A one-dimensional complex A₃B₃ with contact forces

The real line holds three bosons A of mass 1 and charge −1 and three bosons B of mass 4 and charge 4. H = Σpᵢ²/2mᵢ + Σgᵢⱼδ(xᵢ − xⱼ) over 15 pairs (ħ = 1), with the charges' products g(AA) = 1, g(AB) = −4 and g(BB) = 16. Is A₃B₃ stable, and where is the bottom E of its spectrum?

Decimal bounds are rounded outwards (lower ones down, upper ones up). Percentages come from the printed bounds.

A pair of reduced mass μ has the cusp exp(−κ|x|), with κ = −μg: κ(AA) = −1 × 1/2 = −1/2, κ(AB) = 4 × 4/5 = 16/5 and κ(BB) = −16 × 2 = −32. So AB is bound at −½ × 16/5 × 4 = −32/5.

Hall–Post: the internal kinetic energy is the sum of the pairs' relative ones with weights (mᵢ + mⱼ)/15, and each weight divides that pair's energy. Dropping the AA and BB repulsion leaves E ≥ −9 × (32/5)/(1/3) = −864/5 = −172.8000.

Barta: E is at least the least Hψ/ψ of any positive ψ. The product ψ of the 15 cusps cancels every δ, and decays in each gap at the rate a = Σκ of the pairs spanning it. With vᵢ = −∂ᵢ ln ψ/mᵢ, the ten orderings up to reflection have
ordering | a | v | Hψ/ψ = −Σ½mv²
AAABBB | 43/5, 91/5, 144/5, −224/5, −272/5 | −43/5, −48/5, −53/5, 92/5, 12/5, −68/5 | −5989/5
AABABB | 43/5, 91/5, −49, −224/5, −272/5 | −43/5, −48/5, 84/5, −21/5, 12/5, −68/5 | −5189/5
AABBAB | 43/5, 91/5, −49, −261/5, −272/5 | −43/5, −48/5, 84/5, 4/5, 11/5, −68/5 | −25529/25
AABBBA | 43/5, 91/5, −49, −261/5, 43/5 | −43/5, −48/5, 84/5, 4/5, −76/5, 43/5 | −28697/25
ABAABB | 43/5, −261/5, −49, −224/5, −272/5 | −43/5, 76/5, −16/5, −21/5, 12/5, −68/5 | −22361/25
ABABAB | 43/5, −261/5, −49, −261/5, −272/5 | −43/5, 76/5, −16/5, 4/5, 11/5, −68/5 | −4389/5
ABABBA | 43/5, −261/5, −49, −261/5, 43/5 | −43/5, 76/5, −16/5, 4/5, −76/5, 43/5 | −25113/25
ABBAAB | 43/5, −261/5, −49, −261/5, −272/5 | −43/5, 76/5, −4/5, 16/5, 11/5, −68/5 | −4389/5
BAAABB | −272/5, −261/5, −49, −224/5, −272/5 | 68/5, −11/5, −16/5, −21/5, 12/5, −68/5 | −19193/25
BAABAB | −272/5, −261/5, −49, −261/5, −272/5 | 68/5, −11/5, −16/5, 4/5, 11/5, −68/5 | −18777/25
The least value, in AAABBB, proves E ≥ −5989/5 = −1197.8000. The rate between B and A₃B₂ is −272/5, so ψ is not normalizable and is no trial state.

The v need not be a gradient. Squaring ∂ᵢ + mᵢvᵢ proves E ≥ −max Σ½mv² whenever the separation speeds of two neighbours, before and after their exchange, add up to at least −2g: −2 for AA, 8 for AB and −32 for BB. The optimum rounds to this, with v reversed and negated in mirror images.
ordering | v | Σ½mv²
AAABBB | −3.85, −4.85, −5.85, 3.64, 0, 0 | 62.78295
AABABB | −5.86, −6.86, 0.26, −1.23, 3.24, 0 | 62.58645
AABBAB | −4.84, −5.84, 2.67, −2.32, 1.21, 2.02 | 62.68105
AABBBA | −4.78, −5.78, 2.64, 0, −1.44, 5.75 | 62.74605
ABAABB | −6.71, −1.7, −0.82, −1.82, 4.03, 0 | 62.76625
ABABAB | −7.86, −1.73, −2.24, 0.49, 2.64, 3.12 | 62.8182
ABABBA | −6.72, −0.8, −1.22, 2.78, −1.51, 6.01 | 62.68045
ABBAAB | −5.67, 1.42, −3.49, 1.78, 0.78, 2.86 | 62.71505
BAAABB | −3.31, −0.32, −1.32, −2.32, 4.31, 0 | 62.678
BAABAB | −3.8, −1.93, −2.93, 1.07, 2.44, 3.35 | 62.7465
In ABABBA, for instance, AB has 5.92 + 2.08 = 8 with BAABBA, BA has −0.42 + 8.42 = 8 with AABBBA, AB has 4 + 4 = 8 with ABBABA, BB has 2 × (−4.29) = −8.58 and BA has 7.52 + 0.48 = 8 with ABABAB. Hence E ≥ −62.8182.

For an upper bound, let the rate in a gap depend freely on the two groups that it separates: a = 3.2 for A–A₂B₃, 3.2 for B–A₃B₂, 11.4 for A₂–AB₃, 0.01 for AB–A₂B₂, 11.4 for B₂–A₃B, 1090 for A₃–B₃ and 3.2 for A₂B–AB₂.
ordering | probability | v | Σ½mv² | contacts Σga
AAABBB | under 0.0001 | −3.2, −8.2, −1078.6, 269.65, 2.05, 0.8 | 727160 | 3.2 + 11.4 − 4360 + 182.4 + 51.2 = −4111.8
AABABB | under 0.0001 | −3.2, −8.2, 2.05, −8.2, 2.05, 0.8 | 90.45 | 3.2 − 45.6 − 12.8 − 45.6 + 51.2 = −49.6
AABBAB | 0.0002 | −3.2, −8.2, 2.05, 0.7975, −3.19, 0.8 | 54.79 | 3.2 − 45.6 + 51.2 − 0.04 − 12.8 = −4.04
AABBBA | 0.0002 | −3.2, −8.2, 2.05, 0.7975, −0.7975, 3.2 | 54.81 | 3.2 − 45.6 + 51.2 + 0.16 − 12.8 = −3.84
ABAABB | 0.0002 | −3.2, 0.7975, −3.19, −8.2, 2.05, 0.8 | 54.79 | −12.8 − 0.04 + 3.2 − 45.6 + 51.2 = −4.04
ABABAB | 0.2498 | −3.2, 0.7975, −3.19, 0.7975, −3.19, 0.8 | 19.12 | −12.8 − 0.04 − 12.8 − 0.04 − 12.8 = −38.48
ABABBA | 0.2498 | −3.2, 0.7975, −3.19, 0.7975, −0.7975, 3.2 | 19.14 | −12.8 − 0.04 − 12.8 + 0.16 − 12.8 = −38.28
ABBAAB | 0.2498 | −3.2, 0.7975, −0.7975, 3.19, −3.19, 0.8 | 19.12 | −12.8 + 0.16 − 12.8 + 0.01 − 12.8 = −38.23
BAAABB | 0.0002 | −0.8, 3.19, −3.19, −8.2, 2.05, 0.8 | 54.76 | −12.8 + 0.01 + 3.2 − 45.6 + 51.2 = −3.99
BAABAB | 0.2498 | −0.8, 3.19, −3.19, 0.7975, −3.19, 0.8 | 19.10 | −12.8 + 0.01 − 12.8 − 0.04 − 12.8 = −38.43
The unrounded entries give E ≤ −19.1730, and sums of 3, 8 and 24 such functions, which lack in–out correlation between identical particles, give −19.1861, −19.1900 and −19.1916 (1.0 s).

Against E ≤ −19.1916, relative gaps are 800% for Hall–Post, 6141% for Barta and 227% for the unrounded v, whose bound is −62.7166 (30 ms). Dropping the AA repulsion lowers that to −70.616. Dropping the BB repulsion lowers that to −87.068.

The same bound on the fragments gives thresholds of at least −43.1237 for A + A₂B₃, at least −39.8099 for B + A₃B₂, at least −34.4656 for AB + A₂B₂, at least −26.2796 for A₂B + AB₂, at least −22.1278 for A₂ + AB₃, at least −15.4727 for B₂ + A₃B and 0 for A₃ + B₃. The upper bound is not below the value for A + A₂B₃, so stability is left open.